From density inequalities to an energy bound: Ta⁴³⁺

Ta⁴³⁺ (zinc-like tantalum) has 30 electrons and a fixed nucleus, with H = Σᵢ(−½∇ᵢ² − 73/rᵢ) + W (continuum, nonrelativistic, atomic units), where W sums 1/rᵢⱼ over 435 pairs. A state with density ρ has kinetic energy T ≥ K∫ρ^(5/3) with K = 2.235 (Lieb–Thirring, with Frank, Hundertmark, Jex and Nam's constant), and ⟨W⟩ ≥ D(ρ) − C∫ρ^(4/3) with C = 1.68 (Lieb–Oxford), where D is the Hartree energy. Use them to bound Ta⁴³⁺'s lowest energy E.

Bounds are rounded outwards (lower ones down, upper ones up). Gaps and percentages come from the printed numbers.

The Hartree–Fock determinant [Ar] 3d¹⁰ 4s² ¹S gives E ≤ −13581. It has T = 13581 against K∫ρ^(5/3) = 10043, and a repulsion 221 below its Hartree energy against the allowance C∫ρ^(4/3) = 476 (ρ spherically averaged). So Lieb–Thirring gives away 3538, or 26% of T, and Lieb–Oxford 255.

Without W, Lieb–Thirring gives E ≥ −1.471 × 73² × 30^(1/3) ≥ −24358, where the exact shells give −73²(2/2 + 8/8 + 18/18 + 2/32) ≥ −16321. To keep W, use D(ρ) ≥ ∫Vρ − D(σ), which drops D(ρ − σ) ≥ 0. Here σ is a sum of Gaussians of charges q and radii a, with the potential V = Σq erf(r/a)/r. Then E ≥ 30μ − D(σ) + ∫min[Kρ^(5/3) − Cρ^(4/3) − (73/r − V + μ)ρ], minimized over ρ at each point. With (q, a) = (0.33, 0.0036), (2.2, 0.017), (7.4, 0.054), (19.9, 0.14) and μ = −120, E ≥ −21120. That is still 4799 below the bare shells.

Instead, apply Lieb–Thirring only to a share ε of T, just to tame the concave term, and keep the rest exact. As f(ρ) = εKρ^(5/3) − Cρ^(4/3) ≥ −C²ρ/(4εK), that costs about εT + 30C²/(4εK) = 13581ε + 9.47/ε, which suggests ε ≈ 0.026. The full bound is best at ε = 0.026, which leaves 30 electrons in h = −0.487∇² − 73/r + V − C²/(0.104K), a shift of about 12.1. Then (q, a) = (1.3, 0.012), (5.9, 0.05), (17.9, 0.15), (4.9, 0.28) gives D(σ) ≤ 2768.71 (the unrounded sum of self-energies near 56.2, 278, 852, 34.2 and cross terms near 168, 174, 25.6, 754, 115, 312) and, per electron, the lower bounds 1s² −2398.56, 2s² −460.95, 2p⁶ −444.48, 3s² −166.62, 3p⁶ −159.34, 3d¹⁰ −146.08, 4s² −89.19, so E ≥ −11314.36 − 2768.71 ≥ −14084.

A better line under f is a tangent to its convex envelope g, taken at the local value of σ: f(ρ) ≥ g(σ) + g′(σ)(ρ − σ). For ε = 0.035, g = f above ρ = (C/(2εK))³ = 1238, where the determinant has about 8.4 electrons. Now h = −0.4825∇² − 73/r + V + g′(σ), with (q, a) = (0.17, 0.0063), (1.2, 0.014), (6.2, 0.052), (19.9, 0.16), (2.4, 0.33). The tables give its terms at a few radii (adding V's parts as rounded), and then its filled levels beside the unscreened ones.

r | σ | V | g′(σ)
0.01 | 65500 | 17 + 83 + 133 + 140 + 8 = 381 | 122
0.02 | 17900 | 8 + 57 + 128 + 140 + 8 = 341 | 30.6
0.05 | 3940 | 3 + 24 + 102 + 136 + 8 = 273 | −2.86
0.1 | 797 | 2 + 12 + 62 + 124 + 8 = 208 | −9.02
0.2 | 191 | 0.8 + 6.0 + 31.0 + 91.8 + 7.3 = 136.9 | −9.02
0.5 | 1.26 | 0.3 + 2.4 + 12.4 + 39.8 + 4.6 = 59.5 | −9.02
1 | 0.00123 | 0.2 + 1.2 + 6.2 + 19.9 + 2.4 = 29.9 | −9.02

subshell | electrons | −73²/(1.93n²) | determinant's orbital energy | level ≥
1s | 2 | −2761 | −2373 | −2347.83
2s | 2 | −690 | −456 | −456.47
2p | 6 | −690 | −440 | −442.47
3s | 2 | −307 | −160 | −163.92
3p | 6 | −307 | −152 | −157.28
3d | 10 | −307 | −139 | −144.85
4s | 2 | −173 | −78.1 | −86.65

With D(σ) ≤ 2753.31 (the unrounded sum of self-energies near 1.83, 41.0, 295, 987, 6.96 and cross terms near 15.0, 22.7, 23.8, 1.39, 156, 168, 9.84, 828, 50.3, 147) and ∫[σg′(σ) − g(σ)] ≤ 105.11, E ≥ −11156.74 − 2753.31 − 105.11 ≥ −14016. Other shares, with σ refitted, give:

ε | constant shift: E ≥ | tangent: E ≥ | gain
0.009 | −14536 | −14536 | none
0.02 | −14109 | −14084 | 25
0.07 | −14504 | −14106 | 398
0.1 | −14942 | −14216 | 726

Evaluating each step in the determinant splits the gap (uncertified):

step | constant, ε = 0.026 | tangent, ε = 0.035
Lieb–Oxford | 255.0 | 255.0
Lieb–Thirring on εT | 92.0 | 123.8
replacing f by a line | 149.3 | 50.6
D(ρ − σ) | 0.6 | 0.3
the rest (orbital relaxation, mesh and rounding) | 6.1 | 5.3

The pointwise, constant and tangent bounds miss the determinant by 56%, 3.7% and 3.2% of its energy. In the last, Lieb–Oxford causes 59% of the gap. The bound −14016 closes 84% of the bare shells' gap. Onsager's smearing, which needs no share of T, gives the best bound, E ≥ −13786. The pointwise, constant and tangent bounds took 0.4, 0.7 and 6 seconds, but the constant one started from the σ of Onsager's bound, which took 4.